How a Zeeman field on C5 polarizes the rest of divinyl ether

Divinyl ether, C₄H₆O, is the planar all-trans zigzag CH₂–CH–O–CH–CH₂, numbered 1 to 5 in that order. Its chain bonds lie in the yz plane at ±30° to +y, with the even atoms towards +z, and all its angles are 120°. Its bonds, and their symmetric copies, are C1–C2 = 1.34, C2–O3 = 1.36 and C–H = 1.09 Å. Ĥ is the Coulomb Hamiltonian of 6 π electrons (32 more are frozen) in 5 orbitals: π₁² π₂² π₃² of Hartree–Fock (RHF) in cc-pVDZ, and the 2 virtual π combinations closest to the STO-3G space. Its rounded integrals define a finite-basis problem, not the continuum one. Energies are in Eh, with totals counted from E(RHF) = −229.778 Eh. The Fock levels are π₁ −0.621 (70% on O3), π₂ −0.390, π₃ −0.320 (28% each on C1 and C5), π₄ 0.271 and π₅ 0.316 (26% each on C2 and C4). Percentages are uncertified weights of orbitals on atoms and, below, of vectors in excitations i → a of the RHF determinant (only the largest are listed).

ψ is the lowest of 28 ¹A₁ states (in C₂v), with energy E₀. Let O_b be the π spin S_z on atom b, in Löwdin-orthogonalized projections of the valence STO-3G functions. Adding −εO_a to Ĥ, where a is C5, changes ⟨O_b⟩ by εR_b to first order. Bound R_b, first when b is C1. Bounds are rounded outwards. Widths are taken from the printed bounds; other table entries, intermediate steps and diagnostics use unrounded values.

As an exception, the self-response's ratio to the uncoupled one comes from the printed numbers. Its range is rounded outwards.

R_b = 2⟨f|K⁻¹|g⟩, where K = Ĥ − E₀, and f and g are O_aψ and O_bψ, both triplets. An untimed diagonalization, then verified, supplies ψ and the gap in K ⪰ Δ for each symmetry in which f has a part:
symmetry | states | lowest state | Δ | f consists of | ‖f‖ | ‖g‖ | ⟨f, g⟩
³A₁ | 21 | 49% π₃ → π₅ | 0.218 | 49% π₂ → π₄ and 44% π₃ → π₅ | 0.2879 | 0.2879 | 0.0829
³B₂ | 24 | 63% π₃ → π₄ | 0.212 | 54% π₃ → π₄ and 39% π₂ → π₅ | 0.2922 | 0.2922 | −0.0854

For any x and y, with residuals r = f − Kx and s = g − Ky, J = ⟨f, y⟩ + ⟨x, s⟩ is off by ⟨r|K⁻¹|s⟩. As ‖2K⁻¹ − 1/Δ‖ ≤ 1/Δ, R_b lies in 2J + (⟨r, s⟩ ± ‖r‖‖s‖)/Δ, summed over symmetries (Barnsley–Robinson). With x = y = 0 this is (0.08290 ± 0.2879×0.2879)/0.218 + (−0.08541 ± 0.2922×0.2922)/0.212 ≈ [−0.81, 0.77]. Taking x = f/ω, with f's mean excitation energy ω = 0.221 and 0.216, and y likewise, gives −0.0424 + (0.001480 ± 0.03847×0.03847)/0.218 + (−0.002044 ± 0.04521×0.04521)/0.212 ≈ [−0.062, −0.028]. Later rows make J stationary in larger spaces: the span of O_cψ over all atoms c, or excitations of the determinant. Widths are relative to the uncertified R_b = −0.0451.
x and y | dimension | ms | 2J | centre shift | ± | R_b | relative width | R_a
x = y = 0 | 0 | 0.5 | 0 | −0.023 | 0.783 | [−0.81, 0.77] | 3500% | [0.00, 1.57]
x ∝ f, y ∝ g | 2 | 0.6 | −0.0424 | −0.0029 | 0.0164 | [−0.062, −0.028] | 75% | [1.542, 1.576]
span of all O_cψ | 4 | 0.8 | −0.04498 | −0.00004 | 0.00448 | [−0.0496, −0.0405] | 20% | [1.5526, 1.5617]
singles | 6 | 0.4 | −0.038 | −0.024 | 0.45 | [−0.52, 0.39] | 2020% | [1.33, 2.24]
up to doubles | 24 | 0.5 | −0.037 | −0.024 | 0.438 | [−0.50, 0.38] | 1950% | [1.34, 2.23]
up to triples | 42 | 0.4 | −0.045026 | −0.000162 | 0.000285 | [−0.04548, −0.04490] | 1.3% | [1.55490, 1.55548]

The 4 vectors made from the correlated ψ give an interval 97 times narrower than the 24 excitations of the determinant.

For all atoms, beside the uncertified sum over uncoupled RHF orbitals:
b | bonds from C5 | ⟨f, g⟩ | uncoupled | x ∝ f, y ∝ g | span of all O_cψ | up to triples | first of all the trial spaces to fix the sign
C5 | 0 | 0.1683 | 0.383 | [1.542, 1.576] | [1.5526, 1.5617] | [1.55490, 1.55548] | x ∝ f, y ∝ g
C4 | 1 | −0.1550 | −0.338 | [−1.47, −1.35] | [−1.4098, −1.4006] | [−1.4043, −1.4032] | x ∝ f, y ∝ g
O3 | 2 | −0.0115 | −0.035 | [−0.135, −0.118] | [−0.1315, −0.1248] | [−0.12787, −0.12745] | x ∝ f, y ∝ g
C2 | 3 | 0.0007 | −0.001 | [−0.04, 0.08] | [0.0166, 0.0259] | [0.0209, 0.0220] | span of all O_cψ
C1 | 4 | −0.0025 | −0.009 | [−0.062, −0.028] | [−0.0496, −0.0405] | [−0.04548, −0.04490] | x ∝ f, y ∝ g

Alternation of the sign with the number of bonds provably fails at O3, C2 and C1. By the best bounds on R_a, the self-response is 4.05 to 4.07 times the uncoupled one.